How a potential on C5 polarizes the rest of 1,4-difluorobenzene

1,4-Difluorobenzene, C₆H₄F₂, has the SMILES Fc1ccc(F)cc1, whose order numbers its heavy atoms. It is held planar, with these (y, z) in Å and their images under y → −y and z → −z: F1 (0, −2.72), C2 (0, −1.37), C3 (1.22, −0.70). Hydrogens lie on the outer bisectors, with C–H = 1.09 Å. Ĥ is the Coulomb Hamiltonian of 10 π electrons (48 more are frozen) in 8 orbitals: π₁² π₂² π₃² π₄² π₅² of Hartree–Fock (RHF) in cc-pVDZ, and the 3 virtual π combinations closest to the STO-3G space. Its rounded integrals define a finite-basis problem, not the continuum one. Energies are in Eh, with totals counted from E(RHF) = −428.431 Eh. The Fock levels are π₁ −0.696 (41% each on F1 and F6), π₂ −0.691 (44% each on F1 and F6), π₃ −0.514, π₄ −0.366, π₅ −0.342 (27% each on C2 and C5), π₆ 0.206, π₇ 0.218 (32% each on C2 and C5) and π₈ 0.438 (17% each on C2 and C5). Percentages are uncertified weights of orbitals on atoms and, below, of vectors in excitations i → a of the RHF determinant (only the largest are listed).

ψ is the lowest of 320 ¹Ag states (in D₂h), with energy E₀. Let O_b be the number of π electrons on atom b, in Löwdin-orthogonalized projections of the valence STO-3G functions. Adding −εO_a to Ĥ, where a is C5, changes ⟨O_b⟩ by εR_b to first order. Bound R_b, first when b is F1. Bounds are rounded outwards. Widths are taken from the printed bounds; other table entries, intermediate steps and diagnostics use unrounded values.

As an exception, the self-response's ratio to the uncoupled one comes from the printed numbers. Its range is rounded outwards.

R_b = 2⟨f|K⁻¹|g⟩, where K = Ĥ − E₀, and f and g are the parts of O_aψ and O_bψ orthogonal to ψ. An untimed diagonalization, then verified, supplies ψ and the gap in K ⪰ Δ for each symmetry in which f has a part:
symmetry | states | lowest state | Δ | f consists of | ‖f‖ | ‖g‖ | ⟨f, g⟩
¹Ag | 319 | 29% π₃ → π₇ | 0.375 | 37% π₅ → π₈ and 27% π₃ → π₇ | 0.4187 | 0.1622 | −0.017
¹B₁u | 296 | 65% π₅ → π₇ | 0.377 | 56% π₅ → π₇ and 14% π₂ → π₇ | 0.4461 | 0.1632 | 0.0143

For any x and y, with residuals r = f − Kx and s = g − Ky, J = ⟨f, y⟩ + ⟨x, s⟩ is off by ⟨r|K⁻¹|s⟩. As ‖2K⁻¹ − 1/Δ‖ ≤ 1/Δ, R_b lies in 2J + (⟨r, s⟩ ± ‖r‖‖s‖)/Δ, summed over symmetries (Barnsley–Robinson). With x = y = 0 this is (−0.01696 ± 0.4187×0.1622)/0.375 + (0.01430 ± 0.4461×0.1632)/0.377 ≈ [−0.39, 0.37]. Taking x = f/ω, with f's mean excitation energy ω = 0.611 and 0.533, and y likewise, gives −0.0215 + (−0.0004498 ± 0.07663×0.02768)/0.375 + (−9.146×10⁻⁵ ± 0.1474×0.03165)/0.377 ≈ [−0.042, −0.004]. Later rows make J stationary in larger spaces: the span of O_cψ over all atoms c, or excitations of the determinant. Widths are relative to the uncertified R_b = −0.0271.
x and y | dimension | ms | 2J | centre shift | ± | R_b | relative width | R_a
x = y = 0 | 0 | 2 | 0 | −0.007 | 0.374 | [−0.39, 0.37] | 2800% | [0.00, 2.00]
x ∝ f, y ∝ g | 2 | 3 | −0.0215 | −0.0014 | 0.018 | [−0.042, −0.004] | 140% | [1.32, 1.47]
span of all O_cψ | 5 | 5 | −0.0237 | −0.0025 | 0.0106 | [−0.037, −0.015] | 81% | [1.362, 1.449]
singles | 9 | 6 | −0.023 | −0.007 | 0.135 | [−0.17, 0.11] | 1030% | [1.21, 1.86]
up to doubles | 75 | 6 | −0.025 | −0.003 | 0.09 | [−0.12, 0.07] | 701% | [1.27, 1.74]
up to triples | 241 | 5 | −0.027 | −0.0004 | 0.0075 | [−0.035, −0.019] | 59% | [1.407, 1.435]
up to quadruples | 470 | 8 | −0.02717 | 0.00006 | 0.00238 | [−0.0295, −0.0247] | 18% | [1.410, 1.422]
up to quintuples | 585 | 14 | −0.0271474 | 0.0000002 | 0.0000396 | [−0.027187, −0.027107] | 0.30% | [1.412127, 1.412193]

The 5 vectors made from the correlated ψ give an interval 8.6 times narrower than the 75 excitations of the determinant.

For all atoms, beside the uncertified sum over uncoupled RHF orbitals:
b | bonds from C5 | ⟨f, g⟩ | uncoupled | x ∝ f, y ∝ g | span of all O_cψ | up to quintuples | first of all the trial spaces to fix the sign
C5 | 0 | 0.3743 | 1.389 | [1.32, 1.47] | [1.362, 1.449] | [1.412127, 1.412193] | x ∝ f, y ∝ g
C4, C7 | 1 | −0.1647 | −0.563 | [−0.69, −0.58] | [−0.673, −0.596] | [−0.643825, −0.643800] | x ∝ f, y ∝ g
F6 | 1 | −0.0313 | −0.013 | [−0.057, −0.020] | [−0.044, −0.022] | [−0.031685, −0.031604] | x ∝ f, y ∝ g
C3, C8 | 2 | 0.0063 | 0.020 | [0.02, 0.13] | [0.036, 0.112] | [0.083809, 0.083834] | x ∝ f, y ∝ g
C2 | 3 | −0.0237 | −0.265 | [−0.29, −0.14] | [−0.268, −0.181] | [−0.233419, −0.233353] | x ∝ f, y ∝ g
F1 | 4 | −0.0027 | −0.024 | [−0.042, −0.004] | [−0.037, −0.015] | [−0.027187, −0.027107] | x ∝ f, y ∝ g

Alternation of the sign with the number of bonds provably fails at F1. By the best bounds on R_a, the self-response is 1.01 to 1.02 times the uncoupled one.